SU(4) electrons at fillings 1/2, 3/5 and 11/10 of the n = 1 Landau level, with softened Coulomb repulsion

Electrons with four degenerate flavours on the infinite plane are confined to the n = 1 Landau level, with ν particles per flux quantum. Lengths are in magnetic lengths ℓ, and energies in e²/ℓ. The Coulomb law is softened over a length 1. The pair potential is v(r) = 1/√(r² + 1), with transform v̂(k) = 2π exp(−k)/k. The level's form factor is F = 1 − (1/2)x, with x = k². We bound ε, the least interaction energy per particle less the uniform mean field, over all flavour states, in this projected model.

Bounds are rounded outwards: lower ones and their terms down, and upper ones (the trial states' energies) up. Gaps and percentages come from the printed numbers.

The guiding centres Rⱼ have a structure factor s = ⟨|Σⱼ exp(ik·Rⱼ)|²⟩/N ≥ 0, averaged over angles and without the mean density's peak. Write x = k² and [f] = ∫s f exp(−x/2) dx. A particle has on average aₘ = 2ν − 2(−1)ᵐ + [Lₘ] ≥ 0 partners of relative angular momentum m, with Laguerre's Lₘ(x). Swapping a pair's flavours gives −(−1)ᵐ, so the SU(4) generators' structure factor, also nonnegative, has moments [Lₘ]′ = 15/2 − (5/4)aₘ for even m and −15/2 + (3/4)aₘ for odd m. With U = (1 − (1/2)x)² v̂/(4π), ε = ε₀ + [U]/2, where ε₀ = −½∫U exp(−x/2) dx = −0.24176, rounded down. Since s ≥ 0, any W ≤ U has [W] ≤ [U], and any Y ≥ 0 has [Y] ≥ 0. A certificate is a W whose moment the constraints bound from below. Interval arithmetic proves each inequality for all x > 0.

ν = 1/2.
W = 0.0067475L₀ + 0.00615L₂ + 0.00199L₃ = 0.0148875 − 0.01827x + 0.01212x²/2 − 0.00199x³/6 ≤ U
Y = 0.00001L₀ ≥ 0

x | 0.5 | 1 | 2.1 | 4 | 7 | 9.9 | 15
U | 0.1961 | 0.0460 | 0.0002 | 0.0338 | 0.0838 | 0.1066 | 0.1134
W | 0.0072 | 0.0023 | 0.0002 | 0.0175 | 0.0702 | 0.1061 | −0.0150
Y | 0.00001 | 0.00001 | 0.00001 | 0.00001 | 0.00001 | 0.00001 | 0.00001

So [W] − [Y]′ = 0.02174 − 0.029775ν + 0.00676a₀ + 0.00615a₂ + 0.00199a₃, and ε ≥ −0.24176 + 0.00342 = −0.23834.

ν = 3/5.
W = 0.0057075L₀ + 0.00527L₂ + 0.00143L₃ = 0.0124075 − 0.01483x + 0.00956x²/2 − 0.00143x³/6 ≤ U
Y = 0.00001L₀ ≥ 0

x | 0.5 | 1 | 2 | 4 | 7 | 11.2 | 15
U | 0.1961 | 0.0460 | 0 | 0.0338 | 0.0838 | 0.1113 | 0.1134
W | 0.0062 | 0.0021 | −0.00004 | 0.0143 | 0.0611 | 0.1111 | 0.0611
Y | 0.00001 | 0.00001 | 0.00001 | 0.00001 | 0.00001 | 0.00001 | 0.00001

So [W] − [Y]′ = 0.01902 − 0.024815ν + 0.00572a₀ + 0.00527a₂ + 0.00143a₃, and ε ≥ −0.24176 + 0.00206 = −0.23970.

ν = 11/10. No short certificate was found that gains much.

Upper bounds come from Hartree–Fock states with full flavours and one partly filled. Uniform occupation f of a flavour gives its particles fε₀.

State | ν = 1/2 | ν = 3/5 | ν = 11/10
uniform occupation | −0.1208 | −0.1450 | −0.2219
stripes | −0.2151 (period 5.1) | −0.2197 (period 5.2) | −0.2336 (period 7.1)
triangular Wigner crystal | −0.2156 | −0.2233 (of holes) | −0.2364
triangular crystal of 2-particle bubbles | −0.2190 | −0.2246 (of holes) | −0.2296
triangular crystal of 3-particle bubbles | −0.2164 | −0.2180 (of holes) | –

Optimized lower bounds follow, first from the pair constraints up to a given m, and last with one group of them left out.

Constraints | ν = 1/2 | ν = 3/5 | ν = 11/10 | Time
s ≥ 0 alone | −0.2418 | −0.2418 | −0.2418 | –
m ≤ 1 | −0.2418 | −0.2418 | −0.2418 | 0.06 s
m ≤ 3 | −0.2383 | −0.2397 | −0.2418 | 0.1 s
m ≤ 5 | −0.2383 | −0.2397 | −0.2418 | 0.1 s
m ≤ 7 | −0.2383 | −0.2397 | −0.2418 | 0.1 s
m ≤ 11 | −0.2383 | −0.2397 | −0.2418 | 0.2 s
m ≤ 15 | −0.2383 | −0.2397 | −0.2418 | 0.2 s
m ≤ 19 | −0.2383 | −0.2397 | −0.2418 | 0.2 s
m ≤ 18 without aₘ ≥ 0 | −0.2418 | −0.2418 | −0.2418 | –
m ≤ 19 without the flavour channel | −0.2383 | −0.2397 | −0.2418 | –

With gaps relative to the best trial energy:
At ν = 1/2, −0.2383 ≤ ε ≤ −0.2190 (8.8%); at maximal polarization, the pair constraints of the one partly filled flavour give ε ≥ −0.2381.
At ν = 3/5, −0.2397 ≤ ε ≤ −0.2246 (6.7%); at maximal polarization, the pair constraints of the one partly filled flavour give ε ≥ −0.2381.
At ν = 11/10, −0.2418 ≤ ε ≤ −0.2364 (2.3%); at maximal polarization, the pair constraints of the one partly filled flavour give ε ≥ −0.2370.

The first amplitudes at the relaxations' optima are uncertified, and 0 means under 0.0005. They're left out for ν = 11/10.

m | 0 | 1 | 2 | 3 | 4 | 5 | 6 | 7
pseudopotential Vₘ | 0.428 | 0.357 | 0.319 | 0.278 | 0.246 | 0.222 | 0.203 | 0.188
ν = 1/2: aₘ with pair constraints | 0 | 1.43 | 0 | 0 | 0.03 | 5.51 | 0 | 1.13
in the best trial state | 0 | 1.45 | 0 | 1.64 | 0 | 2.28 | 0 | 2.47
ν = 3/5: aₘ with pair constraints | 0 | 2.02 | 0 | 0 | 1.63 | 4.41 | 0 | 0
in the best trial state | 0 | 2.09 | 0 | 1.91 | 0 | 2.45 | 0 | 2.71